Weighted clusters for the spin-1 bilinear-biquadratic model on the triangle-decorated quartz net, J = (−1, −1), b = 2

Spins 1 sit on the infinite quartz net with an extra site joined to both ends of every bond. Its 3D cell has nine sites (A1 to A3, B1 to B6), and A2(0,−1,0) is A2 shifted by (0,−1,0) cells. Each cell's 18 bonds form two symmetry classes:
class 1, J₁ = −1: A1–A2, A1–A2(0,−1,0), A1–A3, A1–A3(−1,−1,0), A2–A3(0,0,1), A2–A3(−1,0,1) (original bonds, making a connected net)
class 2, J₂ = −1: A1–B1, A1–B2, A1–B3, A1–B4, A2–B2, A2–B4(0,1,0), A2–B5, A2–B6, A3–B1(1,1,0), A3–B3, A3–B5(0,0,−1), A3–B6(1,0,−1) (making a connected net)
H = Σ J [Sᵢ·Sⱼ + b (Sᵢ·Sⱼ)²] counts each bond once, with b = 2 and ħ = 1. Bound the ground-state energy per site, e.

Bounds are rounded outwards (lower ones down, upper ones up), and a tiny safety margin can shift even round values. Gaps and percentages come from the printed numbers.

Let c₁, c₂ be the means of ⟨S·S⟩ over each class and q₁, q₂ those of ⟨(S·S)²⟩ over each class. Then e = −(2/3)c₁ − (4/3)c₂ − (4/3)q₁ − (8/3)q₂. One bond has S·S = −2, −1, 1 at total spin 0, 1, 2, with levels −6, −1, −3. Term by term, e ≥ −2 × 6 = −12.0000.

Any state bounds e from above. These repeat a unit along the given cell vectors, perhaps with commuting or disjoint gates on top, so that interval arithmetic can evaluate them on the infinite lattice.
optimized unit | repeated by | e ≤
nine unentangled spins | (1,0,0) (0,1,0) (0,0,1) | −8 + 10⁻⁶
one 10-site and one 8-site cluster | (1,2,0) (1,0,0) (0,0,1) | −8.1466
two 9-site clusters joined by five 3-site gates | (1,1,−1) (1,0,0) (0,1,1) | −8.2267

For Anderson's cluster bound, spread one cell's total couplings, −6 for c₁, −12 for c₂, −12 for q₁ and −24 for q₂, over the matching terms in a cluster, to make an operator W. Averaged over its symmetry copies, ⟨W⟩ = 9e in the ground state, so e ≥ λ/9 for its lowest eigenvalue λ. The weights can be tuned, and other terms added with weights that cancel over equivalent places, since neither changes that average. These are six of 50 clusters tried with tuned weights, each the best trade-off of bound and simplicity in its size range, except V, picked as a weaker contrast:
I, B1 with its two neighbours: B1, A1, A3(−1,−1,0)
II, A1 with four of its eight neighbours: A1, B1, A3(−1,−1,0), B2, A2
III, a class-2 bond with five of its seven neighbours: A1, B1, A3(−1,−1,0), B4, A2(0,−1,0), B3, B2
IV, A1 with seven of its eight neighbours: A1, B1, A3(−1,−1,0), B2, A2, B3, A3, B4
V, a class-1 hexagon with two of its 30 neighbours: A1, A2, A1(0,1,0), A3(−1,0,0), A2(0,0,−1), A3, B3, B1(0,1,0)
VI, A1 with its eight neighbours: A1, B1, B2, B3, B4, A2, A3, A2(0,−1,0), A3(−1,−1,0)

The table has certified lower bounds on e, with the number of free weights in brackets. The gap is from a row's best bound to the best trial state's energy, relative to 2.8934, that state's depth below the infinite-temperature energy −16/3.
cluster | sites | bonds by class | equal weights | tuned weights | added pair terms | added four-site terms | gap | seconds
I | 3 | 1+2 | −9.3334 | none free | none free | not run | 38% | <0.1
II | 5 | 2+4 | −9.0672 | −8.9404 (2) | none free | none free | 25% | 0.2
III | 7 | 2+6 | −8.8066 | −8.6146 (4) | −8.6136 (6) | −8.6136 (9) | 13% | 0.6
IV | 8 | 3+7 | −8.8804 | −8.5835 (16) | −8.5792 (34) | −8.5792 (139) | 12% | 20
V | 8 | 6+4 | −9.2477 | −9.0716 (2) | none free | none free | 29% | 0.7
VI | 9 | 4+8 | −8.8289 | −8.5051 (2) | none free | not run | 9.6% | 1
On VI, tuned weights close 54% of the gap from −8.8289 and added pair terms none. The 7 sites of III beat the 8 of V by 0.458.

Number the sites of VI from 1 to 9. Each row's terms share its weight evenly.
for | terms | equal weight | mean in a ground state of that W | tuned weight
c₁ | 1–6, 1–7, 1–8, 1–9 | −6 | −0.228 | −6
c₂ | 1–2, 1–3, 1–4, 1–5 | −6 | −0.228 | −13.1
c₂ | 2–9, 3–6, 4–7, 5–8 | −6 | −1.208 | 1.1
q₁ | 1–6, 1–7, 1–8, 1–9 | −12 | 2.123 | −12
q₂ | 1–2, 1–3, 1–4, 1–5 | −12 | 2.123 | −24.1
q₂ | 2–9, 3–6, 4–7, 5–8 | −12 | 3.208 | 0.1
Equal weights let q₂ be 2.123 on 1–2 but 3.208 on the equivalent 2–9. Tuning gives these two terms the weights −6.0 and 0.025, and both means become 2.329 in a mixture of the tuned W's lowest states. For total Sᶻ = 0, 1, 2, 3, 4, W's lowest levels are −76.5451, −76.5451, −75.3125, −75.3125, −72.7856, and no other sector goes below the least of them. With these rounded weights, interval Cholesky factorization proves W ≥ −76.5452, so e ≥ −8.5051.

So −8.5051 ≤ e ≤ −8.2267, which is 0.2267 to 0.5051 below the unentangled state's −8.
uncertified mean | optimum of cluster VI | best trial state | difference × coefficient in e
c₁ | −0.1601 | −0.0733 | −0.0579
c₂ | −0.3383 | −0.2748 | −0.0847
q₁ | 2.1387 | 2.0053 | 0.1779
q₂ | 2.3292 | 2.2381 | 0.2429
The last column adds up to 0.2782, which differs from cluster VI's gap of 0.2784 owing to rounding.

Retuning cluster IV, without added terms, at other values of b gives these bounds, beside its uncertified means:
b | e ≥ | c₁ | c₂ | q₁ | q₂
0.5 | −3.0001 | 1.00 | 1.00 | 1.00 | 1.00
1 | −4.0001 | 0.21 | 0.21 | 1.79 | 1.79
1.5 | −6.2898 | −0.24 | −0.32 | 2.24 | 2.32
2.5 | −10.8786 | −0.20 | −0.35 | 2.20 | 2.35
3 | −13.1746 | −0.19 | −0.36 | 2.19 | 2.35
4 | −17.7676 | −0.18 | −0.36 | 2.17 | 2.36
Used as a trial state at another b, the original ground state has energy e + (−(2/3)q₁ − (4/3)q₂)(b − 2), which can't be below that row's bound. Since e ≤ −8.2267, b = 4 gives (2/3)q₁ + (4/3)q₂ ≤ (−17.7676 + 8.2267)/(−2) ≤ 4.771 and b = 1 gives (2/3)q₁ + (4/3)q₂ ≥ (−4.0001 + 8.2267)/1 ≥ 4.226.